Weighted cluster bounds for the Hubbard model on a chain with triangles, four-rings and three sites per cell at n = 1/2

Spin-½ electrons move on an infinite one-dimensional lattice with sites A, B and C in each cell. Each cell's bonds, with the far end's cell offset in brackets, are of three types:
  α: A–B
  β: A–C, B–C
  γ: A–A(1), B–B(1)
Coordination numbers are 4 for A and B, and 2 for C.

  H = −Σ_bonds t T_ij + Σ_sites U d_i,

with T_ij = Σ_σ (c†_iσ c_jσ + h.c.), n_i = n_i↑ + n_i↓ and d_i = n_i↑ n_i↓. Here t = 1 and U = 6. There are n = 1/2 electrons per site, or 3/2 per cell, and e is the ground-state energy per site. How well do clusters of 2 to 8 sites, and stars, bound e from below?

Bounds are rounded outwards (lower ones down, upper ones up), and levels are rounded down unless marked “about”; a tiny safety margin can shift even round values. Unless stated otherwise, gaps and percentages come from the printed numbers.

Single bonds. Sharing each site's terms equally among its bonds writes H − μ Σ n_i, with μ = −1.6, as a sum of two-site operators h.
  α, 1 per cell (1 = A, 2 = B): h = −T_12 + 1.5(d_1 + d_2) + 0.4(n_1 + n_2). With N = 0 to 4 electrons the lowest levels are 0, −0.6, 1.55 − 0.25√73 ≥ −0.5861, 1.7 and 4.6.
  β, 2 per cell (1 = A, 2 = C): h = −T_12 + 1.5 d_1 + 3 d_2 + 0.4 n_1 + 0.8 n_2. The levels are 0, 0.6 − 0.2√26 ≥ −0.4199, −0.0715, 4.05 − 0.05√761 ≥ 2.6706 and 6.9.
  γ, 2 per cell (1 = A, 2 = A): the same h as α.
A cell has ⟨Σ n_i⟩ = 1.5, so e ≥ [−0.6 + 2 × (−0.4199) + 2 × (−0.6) − 1.6 × 1.5]/3 ≥ −1.6800.

Stars. Give each site its own terms, with μ = −0.2, and half of each of its bonds. Its neighbours then enter through a single orbital 2, with hopping ½√(Σt²).
  A and B: Σt² = 4 × 1², so h = −T_12 + 6 d_1 + 0.2 n_1, with lowest levels 0, 0.1 − 0.1√101 ≥ −0.9050, −1.4420, 3.3 − 0.1√1061 ≥ 0.0427 and 6.4 for N = 0 to 4.
  C: Σt² = 2 × 1², so h = −√0.5 T_12 + 6 d_1 + 0.2 n_1, with lowest levels 0, 0.1 − 0.1√51 ≥ −0.6142, −0.9684, 3.3 − 0.1√1011 ≥ 0.1203 and 6.4 for N = 0 to 4.
So e ≥ [2 × (−1.4420) − 0.9684 − 0.2 × 1.5]/3 ≥ −1.3842.

Upper bounds come from trial states. Uncorrelated sites, filled at random so as to minimize just the on-site terms, have energy 0. A Hartree–Fock state (local spins up to 0.22, a net spin of 0.09 per site) gives e ≤ −0.9012. Matrix-product states of bond dimension 16, 40 and 100 give e ≤ −1.0261, −1.0353 and −1.0376. A gap is the distance from a lower bound to −1.0376, relative to the energy 1.0376 gained over the uncorrelated sites.

Anderson's clusters. Averaging a ground state over the lattice's symmetries keeps its energy and gives equivalent terms equal means. The equivalent sites are A ~ B. So if a cluster operator h has the same total coefficient, for each type of term, as one cell of H − μ Σ n_i, then 3e − 1.5μ = ⟨h⟩, which is at least the lowest level λ of h over all sectors of particle number and Sᶻ. Each bound has its own best μ, and a cluster's means refer to a mixture of the lowest states of h with the right density. Several clusters (I, II, …) may share h, and then their λ add. In equal sharing, each of them counts once for every symmetric copy that it has per cell. The table gives the lower bound on e when each total is shared equally, and when the shares are optimized. Sites are named by position, so B1 is site B of cell 1.
row | sites | shape | bonds | largest sector | equal weights | optimized | gap | seconds
(a) | A0 B0 C0; A0 B0 A1 | triangle; path | 1α 2β; 1α 1γ | 9 | −1.6437 | −1.5060 | 45% | 0.1
(b) | A0 B0 C0; A0 C0 A1 | triangle; path | 1α 2β; 1β 1γ | 9 | −1.6142 | −1.5102 | 46% | 0.1
(c) | A0 B0 C0 A1 | triangle, one dangling site | 1α 2β 1γ | 36 | −1.5122 | −1.4531 | 40% | <0.1
(d) | A0 B0 C0 A1 B1 | triangle, 4-ring | 2α 2β 2γ | 100 | −1.2451 | −1.2152 | 17% | 0.1
(e) | A0 A1 B1 C1 A2 | triangle, two dangling sites | 1α 2β 2γ | 100 | −1.3657 | −1.2597 | 21% | 0.2
(f) | A0 B0 C0 A1 B1 C1 | two triangles, 4-ring | 2α 4β 2γ | 400 | −1.1696 | −1.1696 | 13% | 0.1
(g) | A0 B0 C0 A1 B1 C1 A2 | two triangles, 4-ring, one dangling site | 2α 4β 3γ | 1225 | −1.1783 | −1.1339 | 9.3% | 2
(h) | A0 B0 A1 B1 C1 A2 B2 | triangle, two 4-rings | 3α 2β 4γ | 1225 | −1.1531 | −1.1269 | 8.6% | 0.9
(i) | A0 B0 C0 A1 B1 C1 A2 B2 | two triangles, two 4-rings | 3α 4β 4γ | 4900 | −1.1519 | −1.1056 | 6.6% | 9
With equal weights (g) loses to some smaller cluster. Optimized, (g) with 7 sites beats every equal-weight row.

Number the sites as listed, from 1. Row (a) has bonds α 12, β 13 23 in I and α 12, γ 13 in II. Its optimized weights, at μ = −2.17, round to
  h on I = 0.2 T_12 − 2(T_13 + T_23)/2 + 0.92(d_1 + d_2)/2 + 6 d_3 + 0.69(n_1 + n_2)/2 + 2.17 n_3.
  h on II = −1.2 T_12 − 2 T_13 + 6.41 d_1 + 1.62 d_2 + 3.05 d_3 + 1.64 n_1 + 0.81 n_2 + 1.2 n_3.
With 0, 1, 2, … electrons the lowest levels are about 0.00, −0.273, −0.276, 0.09, 0.65, 4.20, 12.64 on I; 0.00, −0.988, −0.988, 0.63, 3.23, 9.29, 18.38 on II. The proved minima give e ≥ [−0.2764 − 0.9885 − 2.17 × 1.5]/3 ≥ −1.5067. A separate certificate, not shown, has less rounded coefficients, and its own minima over all particle numbers give −1.5060.

Row (c) has bonds α 12, β 13 23, γ 14. Its optimized weights, at μ = −0.2, round to
  h = −T_12 − 1.56 T_13 − 0.44 T_23 − 2 T_14 + 7.76 d_1 + 1.66 d_2 + 2.58 d_4 + 6 d_3 + 0.98 n_1 − 0.49 n_2 − 0.09 n_4 + 0.2 n_3.
The levels are about 0.00, −2.46, −4.059, −4.060, −3.14, −1.66, 2.17, 9.21, 19.20. The proved minimum gives e ≥ [−4.0597 − 0.2 × 1.5]/3 ≥ −1.4533. A separate certificate with less rounded coefficients gives −1.4531.

Row (d) has bonds α 12 45, β 13 23, γ 14 25. Its optimized weights, at μ = −0.1, round to
  h = −0.34 T_12 − 0.66 T_45 − 2(T_13 + T_23)/2 − 2(T_14 + T_25)/2 + 7.5(d_1 + d_2)/2 + 4.5(d_4 + d_5)/2 + 6 d_3 + 0.22(n_1 + n_2)/2 − 0.02(n_4 + n_5)/2 + 0.1 n_3.
The levels are about 0.00, −1.97, −3.495, −3.495, −3.35, −2.52, −0.75, 2.71, 7.10, 11.84, 18.60. The proved minimum gives e ≥ [−3.4955 − 0.1 × 1.5]/3 ≥ −1.2152.

Row (h) has bonds α 12 34 67, β 35 45, γ 13 24 36 47. In its certificate, at μ = −0.44, h is the sum over rows of the coefficient times the average of the operators.
operators | equal share | mean at equal shares (uncertified) | optimized coefficient, rounded
T_ij on α bonds, total −1:
  T_12, T_67 | 2/3 | 0.54 | −0.49
  T_34 | 1/3 | 0.81 | −0.51
d_i on A and B, total 12:
  d_1, d_2, d_6, d_7 | 2/3 | 0.01 | 3.3
  d_3, d_4 | 1/3 | 0.06 | 8.7
n_i on A and B, total 0.88:
  n_1, n_2, n_6, n_7 | 2/3 | 0.46 | 0.38
  n_3, n_4 | 1/3 | 0.63 | 0.5
The terms that leave no choice add −2(T_35 + T_45)/2 − 2(T_13 + T_24 + T_36 + T_47)/4 + 6 d_5 + 0.44 n_5.
The levels are about 0.00, −1.59, −2.61, −2.719, −2.721, −2.53, −2.26, −1.62, −0.79, 0.22, 1.35, 3.67, 8.29, 13.52, 20.64. The proved minimum gives e ≥ [−2.7213 − 0.44 × 1.5]/3 = −1.1271. A separate certificate with less rounded coefficients gives −1.1269. Equal weights let ⟨T_34⟩ exceed ⟨T_12⟩ by 0.27, and the optimum brings both to about 0.91.

Reweighting (h) gains 0.0262, or 23% of its gap at equal weights. By the unrounded bounds of separate runs, reweighting only d_i gives 95% of that gain, only n_i gives 36% and only T_ij gives 32%. Reweighting all but d_i gives 54%, all but n_i gives 97% and all but T_ij gives 95%.

The gap 0.0893 of (h) splits among the terms of H by the difference of their uncertified means:
term | coefficient per site | mean in the bound | in the best trial state | part of the gap
T_ij on α bonds | −1/3 | 0.9073 | 0.9201 | −0.004
T_ij on β bonds | −2/3 | 0.8844 | 0.8393 | 0.030
T_ij on γ bonds | −2/3 | 0.5240 | 0.4215 | 0.068
d_i on A and B | 4 | 0.0225 | 0.0216 | −0.004
d_i on C | 2 | 0.0123 | 0.0116 | −0.001

Result: −1.1056 ≤ e ≤ −1.0376, a gap of 6.6%. The lower bound comes from row (i), by a separate certificate that is not shown. The best mean-field energy found, −0.9012, is too high by 0.1364 to 0.2044.